The saturation field of a Heisenberg magnet on an infinite decorated chain of four sites per cell

Site i has spin sᵢ and spin vector Sᵢ (ħ = 1). H is the sum of h over all shifts of the site numbers by multiples of 4. When −BΣᵢ Sᵢᶻ is added, the fully polarized state is a ground state exactly when B ≥ B*. Enclose B* for
  (a) h = 2S₁·S₂ + S₁·S₄ + S₁·S₅ + 3S₁·S₆ + 2S₂·S₃ + S₄·S₆, with all spins 1/2
  (b) h = 3S₁·S₂ + 2S₁·S₄ + 3S₁·S₅ + 2S₁·S₆ + S₂·S₃ + 3S₄·S₆, with spin 1 on sites 1, 2 and 4; 1/2 on site 3
  (c) h = S₁·S₂ + S₁·S₄ + S₁·S₅ + S₁·S₆ + S₂·S₃ + S₄·S₆, with all spins 1/2
  (d) h = 3S₁·S₂ + 3S₁·S₄ + S₁·S₅ + 3S₁·S₆ + 2S₂·S₃ + 3S₄·S₆, with spin 1 on sites 1 and 2; 1/2 on sites 3 and 4

Bounds are rounded outwards (lower ones down, upper ones up). Percentages come from the rounded numbers as printed.

(a) Put nᵢ = sᵢ − Sᵢᶻ ≥ 0 and let J be the couplings. Counted from the polarized state, the energy is Σ Jnᵢnⱼ + Σ (B − Σⱼ Jsⱼ)nᵢ plus the transverse exchange. With |A|² = A†A, that exchange is the cross part of W/2, where
  W = (1/42)|4S₁⁺ + 3S₆⁺|² + (1/2)|S₂⁺ + 4S₃⁺|² + (3/7)|S₁⁺ + S₄⁺ + S₆⁺|² + (2/7)|S₁⁺ + 2S₄⁺ + S₆⁺|² + (1/6)|S₁⁺ + 3S₅⁺ + 3S₆⁺|² + (1/6)|3S₁⁺ + S₅⁺ + 3S₆⁺|² + translates.
The rest of W is Σ κᵢSᵢ⁻Sᵢ⁺, and Sᵢ⁻Sᵢ⁺ = nᵢ(2sᵢ + 1 − nᵢ) ≤ 2sᵢnᵢ. Both W and Σ Jnᵢnⱼ are nonnegative and can be dropped. So no number of flips lowers the energy once B ≥ Σⱼ Jsⱼ + κᵢsᵢ at every site:
site | Σⱼ Jsⱼ | κᵢ | field
1 | 4 | 8/21 + 3/7 + 2/7 + 1/6 + 3/2 + 3/2 + 1/6 = 31/7 | 87/14
2 | 4 | 3/14 + 1/2 + 3/7 + 2/7 + 3/2 + 3/2 = 31/7 | 87/14
3 | 1 | 8 | 5
4 | 1 | 3/7 + 8/7 = 11/7 | 25/14
So B* ≤ 87/14.

One magnon, made by Σ uᵢSᵢ⁻, lowers the energy if B < Σ Jsᵢsⱼ(uᵢ − uⱼ)²/Σ sᵢuᵢ². With u = (−4, 5, −1, 0) in every cell,
  B* ≥ [(5/4)·9² + (1/4)·4² + (1/2)·6² + (1/4)·5²]/[(1/2)·4² + (1/2)·5² + (1/2)·1²] = 37/6 ≥ 6.1666.

Hence 6.1666 ≤ B* ≤ 6.2143, a gap of 0.77% of the lower bound.

(b) Now
  W = (1/4)|S₁⁺ + 4S₂⁺|² + (1/2)|S₁⁺ + 4S₄⁺|² + |S₁⁺ + S₅⁺|² + |S₂⁺ + S₃⁺|² + 3|S₄⁺ + S₆⁺|² + 2|S₁⁺ + S₅⁺ + S₆⁺|² + translates.
It is enough that B reach these fields:
site | Σⱼ Jsⱼ | κᵢ | field
1 | 13 | 1/4 + 1/2 + 1 + 1 + 2 + 2 = 27/4 | 79/4
2 | 17/2 | 4 + 1 + 3 + 2 = 10 | 37/2
3 | 1 | 1 | 3/2
4 | 5 | 8 + 3 = 11 | 16
So B* ≤ 79/4.

With u = (6, −1, 0, −1), changing sign from cell to cell,
  B* ≥ [5·7² + 3·12² + 2·5² + (1/2)·1² + 3·2²]/[6² + 2·1²] = 1479/76 ≥ 19.4605.

Hence 19.4605 ≤ B* ≤ 19.75, a gap of 1.5% of the lower bound.

(c) Now
  W = (1/4)|S₁⁺ + 4S₄⁺|² + |S₂⁺ + S₃⁺|² + |S₄⁺ + S₆⁺|² + |S₁⁺ + S₅⁺ + S₆⁺|² + translates.
It is enough that B reach these fields:
site | Σⱼ Jsⱼ | κᵢ | field
1 | 5/2 | 1/4 + 1 + 1 = 9/4 | 29/8
2 | 2 | 1 + 1 + 1 = 3 | 7/2
3 | 1/2 | 1 | 1
4 | 1 | 4 + 1 = 5 | 7/2
So B* ≤ 29/8.

With u = (4, 0, 0, −1), changing sign from cell to cell,
  B* ≥ [(1/2)·4² + (1/4)·5² + (1/4)·8² + (1/4)·1²]/[(1/2)·4² + (1/2)·1²] = 61/17 ≥ 3.5882.

Hence 3.5882 ≤ B* ≤ 3.625, a gap of 1.0% of the lower bound.

(d) Now
  W = (5/14)|S₁⁺ + S₂⁺|² + (1/2)|S₂⁺ + 4S₃⁺|² + (2/7)|S₁⁺ + S₄⁺ + S₆⁺|² + (19/14)|S₁⁺ + 2S₄⁺ + S₆⁺|² + (5/14)|S₁⁺ + S₅⁺ + 2S₆⁺|² + (3/14)|S₁⁺ + 3S₅⁺ + 3S₆⁺|² + translates.
It is enough that B reach these fields:
site | Σⱼ Jsⱼ | κᵢ | field
1 | 19/2 | 5/14 + 2/7 + 19/14 + 5/14 + 5/14 + 3/14 + 27/14 = 34/7 | 201/14
2 | 17/2 | 5/14 + 1/2 + 2/7 + 19/14 + 10/7 + 27/14 = 41/7 | 201/14
3 | 2 | 8 | 6
4 | 6 | 2/7 + 38/7 = 40/7 | 62/7
So B* ≤ 201/14.

With u = (−6, 7, −1, 0) in every cell,
  B* ≥ [6·13² + (3/2)·6² + 8² + (3/2)·7²]/[6² + 7² + (1/2)·1²] = 2411/171 ≥ 14.0994.

Hence 14.0994 ≤ B* ≤ 14.3572, a gap of 1.8% of the lower bound.